19 strictly correlated electrons in a Gaussian cloud with a Gaussian core

In continuous three-dimensional space, 19 electrons have a density ρ that is the sum of a part ∝ exp(−r²), holding 1, and a part ∝ exp(−r²/9), holding 18. Pairs at distance d repel with w = 1/d. V is the least mean repulsion of any plan, a joint distribution of the 19 positions with density ρ.

Bounds on V and on integrals are rounded outwards (lower ones down, upper ones up), and percentages come from the printed numbers unless stated otherwise. The tangent's constant term is rounded down.

For a closed-form bound, project each position stereographically to a unit vector X in four dimensions, with r = 2.7 on the equator. Then 1/d = cc′/|X − X′| for c² = 5.4/(7.29 + r²). By its tangent in |X − X′|² near 1.45², 1/|X − X′| is at least 0.7064 + 0.328 X·X′. The pair sums are squares of Σc and ΣcX less self-terms, and a mean square is at least the squared mean. With ∫ρc ≥ 10.80, ∫ρc² ≤ 6.495 and |∫ρcX| ≥ 0.26, this gives V ≥ ½[0.7064(10.80² − 6.495) + 0.328(0.26² − 6.495)] ≥ 37.8.

Upper bounds. The mean number N(r) within r is 1, 2, … at r = 1.05, 1.42, 1.72, 1.99, 2.23, 2.45, 2.66, 2.86, 3.06, 3.26, 3.47, 3.69, 3.91, 4.16, 4.45, 4.78, 5.20, 5.84. Cut ρ into 1900 thin shells of equal weight, deal them into 100 equally likely configurations, optimize each one's angles and rotate it at random. Placing electrons at N(r) = t, 1 + t, 2 + t, … for 0 < t < 1 gives V ≤ 40.978, the zigzag t, 2 − t, 2 + t, 4 − t, 4 + t, … gives 40.940, and annealing the deal gives 40.921 (12 s).

Lower bounds. Suppose w ≥ g = u(r) + u(r′) + Σ_{l≤L} K_l(r, r′) P_l(cos θ) at all radii and mutual angles θ, where each kernel K_l is positive semidefinite. Summed over all pairs and self-pairs, its term is a sum of squared multipole moments, which average at least those of ρ (zero for l > 0). So V ≥ 18∫ρu + ½∬ρρK₀ − ½Σ∫ρK_l(r, r). A semidefinite program finds g in 20 radial splines, and interval arithmetic checks it everywhere, lowering it slightly where needed. Gaps to the best plan are relative to its repulsion:
L | unknowns | V ≥ | gap | time | g at r = r′ = 3.2
0 | 210 | 29.317 | 28% | 5 s | 0.156
1 | 420 | 38.154 | 6.8% | 9 s | 0.220 + 0.097 cos θ
2 | 630 | 39.963 | 2.3% | 9 s | 0.241 + 0.129 cos θ + 0.045 P₂
3 | 840 | 40.715 | 0.50% | 11 s | 0.255 + 0.156 cos θ + 0.076 P₂ + 0.029 P₃
4 | 1050 | 40.868 | 0.13% | 13 s | 0.261 + 0.168 cos θ + 0.093 P₂ + 0.041 P₃ + 0.012 P₄
6 | 1470 | 40.880 | 0.10% | 23 s | 0.264 + 0.175 cos θ + 0.101 P₂ + 0.049 P₃ + 0.018 P₄ + 0.004 P₅
8 | 1890 | 40.881 | 0.098% | 28 s | 0.264 + 0.175 cos θ + 0.102 P₂ + 0.050 P₃ + 0.019 P₄ + 0.004 P₅
Terms of g under 0.0005 in size are left out.

So 40.881 ≤ V ≤ 40.921. What follows is uncertified. In the best plan, multipole fluctuations account for 6% of the unrounded gap (l = 1), 12% (l = 2), 8% (l = 3), 4% (l = 4) and 6% (l = 5). The rest is any other l, w − g on the plan's pairs, and discretization.

The bound's derivative approximates the Kantorovich potential v = δV/δρ; a trap −v would balance the repulsion. The last three columns are averages over the best plan, for an electron at r and for the count within r:
r | N(r) | ρ | v − v(7.1) | r² × outward force | distance to nearest neighbour | count's variance
0.56 | 0.20 | 0.25 | 4.06 | 0.12 | 1.9 | 0.2
0.85 | 0.60 | 0.20 | 3.92 | 0.40 | 1.9 | 0.2
1.6 | 2.57 | 0.10 | 3.39 | 2.03 | 2.0 | 0.8
2.1 | 4.46 | 0.076 | 2.98 | 3.71 | 2.2 | 0.4
2.6 | 6.72 | 0.057 | 2.56 | 5.66 | 2.4 | 1.0
3 | 8.70 | 0.044 | 2.23 | 7.29 | 2.4 | 1.4
3.4 | 10.67 | 0.033 | 1.91 | 8.87 | 2.8 | 0.5
3.8 | 12.51 | 0.024 | 1.62 | 10.27 | 2.8 | 1.4
4.3 | 14.50 | 0.015 | 1.28 | 11.77 | 3.1 | 0.9
4.9 | 16.32 | 0.0083 | 0.927 | 13.19 | 3.4 | 0.5
6.3 | 18.43 | 0.0015 | 0.280 | 15.26 | 4.2 | 0.3
7.1 | 18.81 | 0.00044 | 0 | 15.92 | 5.0 | 0.2

How closely the rounded series for g follow w at r = r′ = 3.2 (rounded and not yet lowered, they can slightly exceed it):
θ | w | L = 1 | L = 2 | L = 4 | L = 8
15° | 1.197 | 0.314 | 0.406 | 0.548 | 0.580
30° | 0.604 | 0.304 | 0.381 | 0.478 | 0.495
45° | 0.408 | 0.289 | 0.343 | 0.391 | 0.395
60° | 0.312 | 0.269 | 0.300 | 0.312 | 0.312
75° | 0.257 | 0.245 | 0.256 | 0.255 | 0.255
90° | 0.221 | 0.220 | 0.219 | 0.219 | 0.220
105° | 0.197 | 0.195 | 0.190 | 0.196 | 0.197
120° | 0.180 | 0.172 | 0.171 | 0.180 | 0.180
150° | 0.162 | 0.136 | 0.157 | 0.161 | 0.161
180° | 0.156 | 0.123 | 0.157 | 0.157 | 0.156

Each program's dual is a relaxed pair distribution. In any plan 19 + 2⟨Σ_{i<j} P_l(cos θ)⟩ is a mean square, but these distributions need to keep it nonnegative only for l ≤ L:
l | L = 1 | L = 2 | L = 4 | L = 8 | plan
1 | 0.03 | 0.1 | 0.2 | 0.2 | 0.4
2 | −146 | 1.2 | 0.4 | 0.4 | 0.7
3 | 44 | −142 | 2.7 | 1.8 | 1.8
4 | 137 | 135 | 9 | 10 | 11
5 | −12 | 8 | −19 | 1.3 | 4
6 | −69 | 107 | 89 | 57 | 63